An image state above a dielectric film

A film of thickness d = 10 and permittivity 2 lies on a metal, so v = (1/12)/z + (2/9)Σ (−1/3)ⁿ⁻¹/(z + 10n) over n ≥ 1. In atomic units H = −½ d²/dz² + V on the continuum z > 0, with a hard wall at 0 and V = −v. Enclose E, the third level.

Bounds are rounded outwards (lower ones down, upper ones up), and coefficients so as to raise the parabola. Gaps and percentages come from the printed numbers.

Near 0, v ≈ (1/12)/z + 0.01918, and far out v ≈ 0.25/z − 1.25/z². Since V ≥ −0.25/z, the Coulomb level with two nodes, n = 3, gives E ≥ −0.25²/(2·3²) = −1/288. V is concave in z², so it lies below the parabola −0.002743 + 0.00000005278z² that touches at z = 130. Its frequency is ω = √0.00000010556, so E ≤ −0.002743 + 5.5ω ≤ −0.000956.

Some values, each from the unrounded v:
z | z·v | V | parabola
2 | 0.115 | −0.0574 | −0.00274
8 | 0.165 | −0.0206 | −0.00274
20 | 0.202 | −0.0101 | −0.00272
40 | 0.223 | −0.00557 | −0.00266
60 | 0.231 | −0.00385 | −0.00255
80 | 0.235 | −0.00294 | −0.00241
100 | 0.238 | −0.00238 | −0.00222
200 | 0.244 | −0.00122 | −6.32e-4
400 | 0.247 | −6.17e-4 | 0.00570

Temple's E ≥ ⟨H⟩ − variance/(ρ − ⟨H⟩) needs a floor ρ under all but three levels. Counting nodes in a staircase below V gives ρ = −0.001456.

Lehmann's and Ritz's bounds from z (1 + (α − 1/12)z)exp(−αz), with a geometric sequence of α chosen afresh in each row. The moments (uncertified) are Ritz's, and the variance is that of the mixture with the highest Temple bound. Gaps are relative to the binding at the best upper bound.
functions | first α | ratio | ⟨z⟩ | ⟨v⟩ | variance | lower | upper | gap/binding | seconds, given the α
3 | 0.055 | 1.2 | 86.0 | 0.00348 | 7.8e-8 | −0.002368 | −0.002268 | 0.043 | 0.04
4 | 0.06 | 1.2 | 76.8 | 0.00414 | 1.6e-9 | −0.0023106 | −0.0023088 | 7.8e-4 | 0.03
5 | 0.06 | 1.2 | 76.9 | 0.00414 | 6.8e-10 | −0.00230921 | −0.00230884 | 1.6e-4 | 0.03
7 | 0.05 | 1.2 | 76.7 | 0.00415 | 2.1e-11 | −0.002308954 | −0.002308942 | 5.2e-6 | 0.04
10 | 0.04 | 1.2 | 76.7 | 0.00415 | 9.0e-14 | −0.00230894283 | −0.00230894272 | 4.8e-8 | 0.05

So −0.00230894283 ≤ E ≤ −0.00230894272. Half of the variance comes from z < 19 with three functions, and from z < 63 with 10. Relative to the binding energy, the earlier lower bound falls short of the best upper one by 50% (Coulomb). The state is bound by about 62.8 meV, 4.1 nm above the wall on average.

Varying d:
d | parabola | lower | upper
3.5 | −0.001002 | −0.0027592 | −0.0027590
7 | −0.000977 | −0.0024728 | −0.0024727
10 | −0.000956 | −0.0023090 | −0.0023089
14 | −0.000929 | −0.0021471 | −0.0021470
28 | −0.000853 | −0.0018025 | −0.0018024